Certifying the spin gap of a C₁₁H₁₁ cation with one square in the Hubbard model

The neutral parent is C₁₁H₁₁, with the SMILES [CH2]C=CC(=CC=C)C1=CC=C1. Its 11 carbons, numbered in that order, have one π orbital each, and the 11 bonds are 1–2–…–7, 8–9–10–11, 4–8 and 8–11. The Hamiltonian is H = −t Σ hᵢⱼ + U Σ nᵢ↑nᵢ↓, where hᵢⱼ = Σσ (c†ᵢσ cⱼσ + h.c.) hops along a bond. Here t = 1 and U = 1, so energies are in units of t.

For 10 π electrons in this finite lattice model, E(S) is the lowest energy with total spin S. Which spin lies lowest, and by how much?

Bounds are rounded outwards (lower ones down, upper ones up). Gaps and ratios come from the rounded numbers.

The Hückel levels are ±2.288, ±1.732, ±1.414, ±0.874 and 0 (three times), so 10 free electrons leave an open shell, with two in the three orbitals at 0. That level is spanned by |1⟩ − |3⟩ + |5⟩ − |7⟩, |1⟩ − |3⟩ + |8⟩ − |10⟩ and |9⟩ − |11⟩. The table has the first four of the six possible spins.

S | multiplets | free electrons | E(S) ≤ (Lanczos vector)
0 | 60,984 | −12.62 | −10.7135
1 | 98,010 | −12.62 | −10.6892
2 | 45,375 | −11.74 | −10.0230
3 | 8,470 | −9.45 | −8.1214

The trial states suggest Δ = E(1) − E(0) ≈ 0.0243, but a positive lower bound on Δ needs a lower bound on E(1) above −10.7135. We minimize ⟨H⟩ over moments for which ⟨A†B⟩ is a positive semidefinite matrix, and verify the dual solution in interval arithmetic. The sector enters as ⟨A†Z⟩ = 0 for Z = Σnᵢ − 10 and the total Sᶻ − S and S⁺, which annihilate a multiplet's top state. Moments are averaged over the four permutations of the atoms that preserve H. Rung 0 draws A and B from 1, cᵢσ, nᵢ, nᵢ↑nᵢ↓, cᵢ↑cᵢ↓ and the spins Sᵢ, and each later rung adds a family, all together with adjoints, spin-rotated images and i ↔ j.

rung | added | moments | seconds | E(0) ≥ | E(1) ≥ | Δ ≥ | Δ ≤
0 | – | 206 and 373 | 0.6 | −12.6171 | −12.6171 | −1.9036 | 1.9279
1 | nᵢ↓cᵢ↑ on the 11 atoms | 286 and 533 | 0.8 | −11.1912 | −10.9667 | −0.2532 | 0.5020
2 | Sᶻᵢcⱼ↑ + S⁻ᵢcⱼ↓ on the 11 bonds | 536 and 1051 | 3.3 | −10.9133 | −10.8294 | −0.1159 | 0.2241
3 | Sᶻᵢcₖ↑ + S⁻ᵢcₖ↓ on the 11 pairs i, k two bonds apart | 921 and 1911 | 11 | −10.8159 | −10.7564 | −0.0429 | 0.1267
4 | c†ᵢσ cⱼσ′ and cᵢσ cⱼσ′ on the 11 bonds | 1158 and 2533 | 21 | −10.8120 | −10.7497 | −0.0362 | 0.1228
5 | c†ⱼ↓cᵢ↑cᵢ↓ on the 11 bonds | 1607 and 3472 | 41 | −10.7944 | −10.7327 | −0.0192 | 0.1052

No rung proves Δ > 0: the last leaves 0.0435 between the bounds on E(1), which is 1.8 times the expected gap. The differences of each rung's two lower bounds, 0.2245, 0.0839, 0.0595, 0.0623 and 0.0617 from rung 1 on, are only estimates. At rung 3, a rotation-invariant mixture with only ⟨S²⟩ ≥ 2 has 921 moments and gives E(1) ≥ −10.8161, a loss of 0.0597. Keeping Sᶻ = 1 but dropping the condition on S⁺ gives −10.7567, a loss of 0.0003.

Some uncertified moments at rung 5, beside the symmetry-averaged trial states', are:

moment | S = 0, optimum | S = 0, trial | S = 1, optimum | S = 1, trial
⟨Sᶻ₁⟩ | 0.000 | 0.000 | 0.114 | 0.150
⟨Sᶻ₂⟩ | 0.000 | 0.000 | −0.013 | −0.024
⟨Sᶻ₃⟩ | 0.000 | 0.000 | 0.105 | 0.142
⟨Sᶻ₄⟩ | 0.000 | 0.000 | −0.004 | −0.010
⟨Sᶻ₈⟩ | 0.000 | 0.000 | 0.046 | −0.019
⟨Sᶻ₉⟩ | 0.000 | 0.000 | 0.254 | 0.265
⟨Sᶻ₁₀⟩ | 0.000 | 0.000 | 0.037 | −0.038
⟨h₁₂⟩ | 1.529 | 1.552 | 1.513 | 1.522
⟨h₂₃⟩ | 1.155 | 1.137 | 1.164 | 1.165
⟨h₃₄⟩ | 1.094 | 1.113 | 1.070 | 1.054
⟨h₄₈⟩ | 1.005 | 0.955 | 1.040 | 1.073
⟨h₈₉⟩ | 0.870 | 0.870 | 0.854 | 0.843
⟨h₉,₁₀⟩ | 1.055 | 1.051 | 1.073 | 1.089
electrons per orbital at −1.414 | 1.978 | 1.981 | 1.977 | 1.981
electrons per orbital at −0.874 | 1.963 | 1.958 | 1.937 | 1.960
electrons per orbital at 0.000 | 0.678 | 0.677 | 0.687 | 0.676
electrons per orbital at 0.874 | 0.018 | 0.020 | 0.018 | 0.020

For other values of U the first rungs give these lower bounds on Δ.

U | E(0) ≤ | E(1) ≤ | difference | rung 1 | rung 2 | rung 3 | rung 4
2 | −9.215 | −9.147 | 0.068 | −0.631 | −0.264 | −0.123 | −0.110
4 | −7.157 | −7.047 | 0.110 | −1.174 | −0.501 | −0.292 | −0.277
8 | −5.130 | −5.050 | 0.080 | −1.635 | −0.713 | −0.466 | −0.436
16 | −3.733 | −3.699 | 0.034 | −1.850 | −0.802 | −0.563 | −0.532